Intermediate Hamiltonians for a sum of two powers

In the continuum in three dimensions, H = −∇² + V(r) (ħ = 1, mass ½), with V(r) = r³ + 0.2√r. Bound the lowest level E with ℓ = 0 and with ℓ = 1, by splitting off a solvable harmonic Hamiltonian H₀ and projecting the rest on N functions. Errors, in brackets, are relative to the kinetic energy.

Bounds are rounded outwards (lower ones down, upper ones up). Errors come from the printed numbers.

Write H = H₀ + W with W > 0. By Cauchy–Schwarz, W ≥ Σ|i⟩(B⁻¹)ᵢⱼ⟨j| for any N functions, where Bᵢⱼ = ⟨i|1/W|j⟩. Bazley takes H₀'s lowest eigenstates, so the levels are bounded below by those of an N×N matrix, but capped at the first level of H₀ that is left out. Ritz's upper bound uses ⟨i|W|j⟩ in place of B⁻¹. Integrals and eigenvalues are enclosed in interval arithmetic, and errors are measured from the middle of a validated node count's interval. The tables give that matrix's lowest eigenvalue (the lower end of its enclosure), the cap, and the resulting bounds.

For ℓ = 0, 3.64272035 < E < 3.64272036, with a kinetic energy near 2.09, and the next level is between 9.742323 and 9.742324, with a kinetic energy near 5.74. The base potential 1.44r² − 0.3 leaves W = 0.3 + 0.2√r − 1.44r² + r³. H₀'s levels begin 3.3, 8.1 and 12.9, and its first two reduced radial functions are r e^(−3r²/5) and (1 − 4r²/5)r e^(−3r²/5). In the first, ⟨1/W⟩ ≈ 8.04649, whose inverse 0.124278 replaces ⟨W⟩ ≈ 0.414943. For N = 2, with normalized functions, B ≈ [[8.046492, 2.969896], [2.969896, 2.674350]] and B⁻¹ ≈ [[0.210598, −0.233871], [−0.233871, 0.633639]].
N | matrix's lowest | cap | lower | Ritz | lower, next level
1 | 3.424 | 8.1 | 3.42 (11%) | 3.715 (3.5%) | 8.10 (29%)
2 | 3.500 | 12.9 | 3.50 (6.8%) | 3.6483 (0.27%) | 8.74 (17%)
3 | 3.6127 | 17.7 | 3.612 (1.5%) | 3.6454 (0.13%) | 9.60 (2.5%)
4 | 3.64085 | 22.5 | 3.6408 (0.092%) | 3.64299 (0.013%) | 9.61 (2.3%)
6 | 3.64271519 | 32.1 | 3.6427151 (0.00025%) | 3.642720399 (2.1×10⁻⁶%) | 9.7396 (0.047%)

Lowering the base to 1.44r² − 7.5 makes W more nearly constant, but lowers the caps. In its lowest state, ⟨1/W⟩ ≈ 0.1323357, whose inverse 7.55654 replaces ⟨W⟩ ≈ 7.61494. For N = 2, with normalized functions, B ≈ [[0.1323357, 0.008568470], [0.008568470, 0.1112634]] and B⁻¹ ≈ [[7.59441, −0.584851], [−0.584851, 9.03272]].
N | matrix's lowest | cap | lower | Ritz | lower, next level
1 | 3.6565 | 0.9 | 0.90 (131%) | 3.715 (3.5%) | 0.90 (154%)
2 | 3.64005 | 5.7 | 3.6400 (0.13%) | 3.6483 (0.27%) | 5.70 (70%)
3 | 3.64101 | 10.5 | 3.6410 (0.082%) | 3.6454 (0.13%) | 9.7365 (0.10%)
4 | 3.642507 | 15.3 | 3.64250 (0.011%) | 3.64299 (0.013%) | 9.7370 (0.093%)
6 | 3.642720135 | 24.9 | 3.64272013 (0.000011%) | 3.642720399 (2.1×10⁻⁶%) | 9.74192 (0.0070%)
The cap sets the lower bound on E at N = 1.
The lowered base gives the better lower bound on E at N = 2, 3, 4 and 6.

For ℓ = 1, 6.41169274 < E < 6.41169275, with a kinetic energy near 3.74, and the next level is between 12.99616 and 12.99617, with a kinetic energy near 7.68. With the base 1.44r² − 0.3, H₀'s levels begin 5.7, 10.5 and 15.3, and its first two reduced radial functions are r²e^(−3r²/5) and (1 − 12r²/25)r²e^(−3r²/5). In the first, ⟨1/W⟩ ≈ 5.62158, whose inverse 0.177886 replaces ⟨W⟩ ≈ 0.964745. For N = 2, with normalized functions, B ≈ [[5.621582, 4.164465], [4.164465, 4.156570]] and B⁻¹ ≈ [[0.690033, −0.691343], [−0.691343, 0.933239]].
N | matrix's lowest | cap | lower | Ritz | lower, next level
1 | 5.878 | 10.5 | 5.87 (14%) | 6.67 (6.9%) | 10.50 (33%)
2 | 6.297 | 15.3 | 6.29 (3.3%) | 6.4157 (0.11%) | 11.52 (19%)
3 | 6.3572 | 20.1 | 6.357 (1.5%) | 6.4155 (0.10%) | 12.82 (2.3%)
4 | 6.40487 | 24.9 | 6.4048 (0.18%) | 6.41254 (0.023%) | 12.85 (1.9%)
6 | 6.41168486 | 34.5 | 6.4116848 (0.00021%) | 6.4116944 (0.000044%) | 12.9874 (0.11%)

Lowering the base to 1.44r² − 7.5 makes W more nearly constant, but lowers the caps. In its lowest state, ⟨1/W⟩ ≈ 0.1253396, whose inverse 7.97832 replaces ⟨W⟩ ≈ 8.16475. For N = 2, with normalized functions, B ≈ [[0.1253396, 0.01553968], [0.01553968, 0.1018059]] and B⁻¹ ≈ [[8.13222, −1.24130], [−1.24130, 10.0121]].
N | matrix's lowest | cap | lower | Ritz | lower, next level
1 | 6.4783 | 3.3 | 3.30 (83%) | 6.67 (6.9%) | 3.30 (126%)
2 | 6.40901 | 8.1 | 6.4090 (0.072%) | 6.4157 (0.11%) | 8.10 (64%)
3 | 6.40904 | 12.9 | 6.4090 (0.072%) | 6.4155 (0.10%) | 12.900 (1.3%)
4 | 6.411009 | 17.7 | 6.41100 (0.019%) | 6.41254 (0.023%) | 12.9913 (0.063%)
6 | 6.41169159 | 27.3 | 6.4116915 (0.000033%) | 6.4116944 (0.000044%) | 12.9950 (0.015%)
The cap sets the lower bound on E at N = 1.
The lowered base gives the better lower bound on E at N = 2, 3, 4 and 6.